Both bounds from the moments of r₁₂: a two-electron ion of nuclear charge 2 in two dimensions

In the 2D continuum, two particles around a fixed centre have, in scaled units of 4 hartrees,
H = p₁²/2 + p₂²/2 − 1/r₁ − 1/r₂ + V, with V = 1/(2r₁₂).
Bound the lowest energy E.

Final and intermediate bounds are rounded outwards (lower ones down, upper ones up), with their terms rounded in the safe direction and Δ down. Gaps come from the printed bounds.

1. The bare state. Without V the ground state is φ = exp(−2r₁ − 2r₂), at −4, and the next level is 16/9 higher. That alone gives E ≥ −4. Convolving the two clouds gives u = r₁₂ the moments ⟨uᵏ⟩ = (1/2)ᵏΓ(1 + k/2)Γ(3 + k/2)/(2Γ(1)), so
⟨1/u⟩ = 3π/4 ≈ 2.35619, ⟨u⟩ = 15π/64 ≈ 0.736311, ⟨u²⟩ = 3/4, ⟨u³⟩ = 315π/1024 ≈ 0.966408, ⟨u⁴⟩ = 3/2, ⟨u⁵⟩ = 14175π/16384 ≈ 2.71802.

2. Lower bounds. For any f(u), write ⟨f⟩φ as fφ plus a part orthogonal to φ. A state's overlap with the first is limited by its ⟨V⟩, and with the second by its excitation energy, through Cauchy–Schwarz. So E ≥ −4 + Δ whenever 0 < Δ < 16/9 and ⟨f⟩²/Δ ≥ ⟨f²/V⟩ + Var f/(16/9 − Δ).
f = 1 is Bazley's choice: ⟨1/V⟩ ≤ 1.4727 allows Δ = 0.6790, so E ≥ −3.321.
f = 1 − 0.4u: f² = 1 − 0.8u + 0.16u², ⟨f⟩ ≥ 0.70547, ⟨f²/V⟩ ≤ 0.58188 and Var f ≤ 0.03326. As 0.70547²/0.8077 ≥ 0.58188 + 0.03326/(16/9 − 0.8077), E ≥ −3.1923.
f = 1 − 0.7u + 0.16u²: f² = 1 − 1.4u + 0.81u² − 0.224u³ + 0.0256u⁴, ⟨f⟩ ≥ 0.60458, ⟨f²/V⟩ ≤ 0.40537 and Var f ≤ 0.03307. As 0.60458²/0.8302 ≥ 0.40537 + 0.03307/(16/9 − 0.8302), E ≥ −3.1698.

3. Upper bounds. The trial state g(u)φ lies ⟨g′² + Vg²⟩/⟨g²⟩ above −4.
g = 1: E ≤ −4 + 1.1781 = −2.8219.
g = 1 + 0.5u: g² = 1 + u + 0.25u² and g′² = 0.25, so E ≤ −4 + (0.25 + 1.7702)/1.9238 ≤ −2.9498.
A quadratic term would gain less than 0.002 (uncertified).

4. A local energy, for comparison. With ρ² = r₁² + r₂², ψ = φ·e^(0.235ρ) has Hψ/ψ = −4 − 0.235²/2 + 0.47(r₁ + r₂)/ρ − 0.3525/ρ + V. Since ρ ≤ r₁ + r₂ and r₁₂ ≤ √2·ρ, E ≥ −4 − 0.235²/2 + 0.47 ≥ −3.5577.

Result: −3.1698 ≤ E ≤ −2.9498. Relative to the trial energy's rise above step 1, 1.0502, the gaps are 35.3% (constant f), 23.1% (linear f), 20.9% (quadratic f) and 57.9% (local energy).

Second case. Two particles around a fixed centre have, in scaled units of 9 hartrees,
H = p₁²/2 + p₂²/2 − 1/r₁ − 1/r₂ + V, with V = 1/(3r₁₂).

1. The bare state. As in the last case.

2. Lower bounds. Now E ≥ −4 + Δ whenever 0 < Δ < 16/9 and ⟨f⟩²/Δ ≥ ⟨f²/V⟩ + Var f/(16/9 − Δ).
f = 1 is Bazley's choice: ⟨1/V⟩ ≤ 2.2090 allows Δ = 0.4526, so E ≥ −3.5474.
f = 1 − 0.44u: f² = 1 − 0.88u + 0.1936u², ⟨f⟩ ≥ 0.67602, ⟨f²/V⟩ ≤ 0.79023 and Var f ≤ 0.04024. As 0.67602²/0.5551 ≥ 0.79023 + 0.04024/(16/9 − 0.5551), E ≥ −3.4449.
f = 1 − 0.8u + 0.19u²: f² = 1 − 1.6u + 1.02u² − 0.304u³ + 0.0361u⁴, ⟨f⟩ ≥ 0.55345, ⟨f²/V⟩ ≤ 0.49251 and Var f ≤ 0.04096. As 0.55345²/0.5815 ≥ 0.49251 + 0.04096/(16/9 − 0.5815), E ≥ −3.4185.

3. Upper bounds. The trial state g(u)φ lies ⟨g′² + Vg²⟩/⟨g²⟩ above −4.
g = 1: E ≤ −4 + 0.78540 = −3.2146.
g = 1 + 0.3u: g² = 1 + 0.6u + 0.09u² and g′² = 0.09, so E ≤ −4 + (0.09 + 1.0075)/1.5092 ≤ −3.2727.
A quadratic term would gain less than 0.002 (uncertified).

4. A local energy, for comparison. With ρ² = r₁² + r₂², ψ = φ·e^(0.157ρ) has Hψ/ψ = −4 − 0.157²/2 + 0.314(r₁ + r₂)/ρ − 0.2355/ρ + V. Since ρ ≤ r₁ + r₂ and r₁₂ ≤ √2·ρ, E ≥ −4 − 0.157²/2 + 0.314 ≥ −3.6984.

Result: −3.4185 ≤ E ≤ −3.2727. Relative to the trial energy's rise above step 1, 0.7273, the gaps are 37.8% (constant f), 23.7% (linear f), 20.0% (quadratic f) and 58.5% (local energy).

Third case. Two particles around a fixed centre have, in scaled units of 16 hartrees,
H = p₁²/2 + p₂²/2 − 1/r₁ − 1/r₂ + V, with V = 1/(4r₁₂).

1. The bare state. As in the last case.

2. Lower bounds. Now E ≥ −4 + Δ whenever 0 < Δ < 16/9 and ⟨f⟩²/Δ ≥ ⟨f²/V⟩ + Var f/(16/9 − Δ).
f = 1 is Bazley's choice: ⟨1/V⟩ ≤ 2.9453 allows Δ = 0.3395, so E ≥ −3.6605.
f = 1 − 0.46u: f² = 1 − 0.92u + 0.2116u², ⟨f⟩ ≥ 0.66129, ⟨f²/V⟩ ≤ 1.0033 and Var f ≤ 0.04399. As 0.66129²/0.4222 ≥ 1.0033 + 0.04399/(16/9 − 0.4222), E ≥ −3.5778.
f = 1 − 0.9u + 0.23u²: f² = 1 − 1.8u + 1.27u² − 0.414u³ + 0.0529u⁴, ⟨f⟩ ≥ 0.50982, ⟨f²/V⟩ ≤ 0.54573 and Var f ≤ 0.04649. As 0.50982²/0.4476 ≥ 0.54573 + 0.04649/(16/9 − 0.4476), E ≥ −3.5524.

3. Upper bounds. The trial state g(u)φ lies ⟨g′² + Vg²⟩/⟨g²⟩ above −4.
g = 1: E ≤ −4 + 0.58905 ≤ −3.4109.
g = 1 + 0.2u: g² = 1 + 0.4u + 0.04u² and g′² = 0.04, so E ≤ −4 + (0.04 + 0.69642)/1.3245 ≤ −3.4440.
A quadratic term would gain less than 0.0009 (uncertified).

4. A local energy, for comparison. With ρ² = r₁² + r₂², ψ = φ·e^(0.117ρ) has Hψ/ψ = −4 − 0.117²/2 + 0.234(r₁ + r₂)/ρ − 0.1755/ρ + V. Since ρ ≤ r₁ + r₂ and r₁₂ ≤ √2·ρ, E ≥ −4 − 0.117²/2 + 0.234 ≥ −3.7729.

Result: −3.5524 ≤ E ≤ −3.4440. Relative to the trial energy's rise above step 1, 0.556, the gaps are 38.9% (constant f), 24.1% (linear f), 19.5% (quadratic f) and 59.2% (local energy).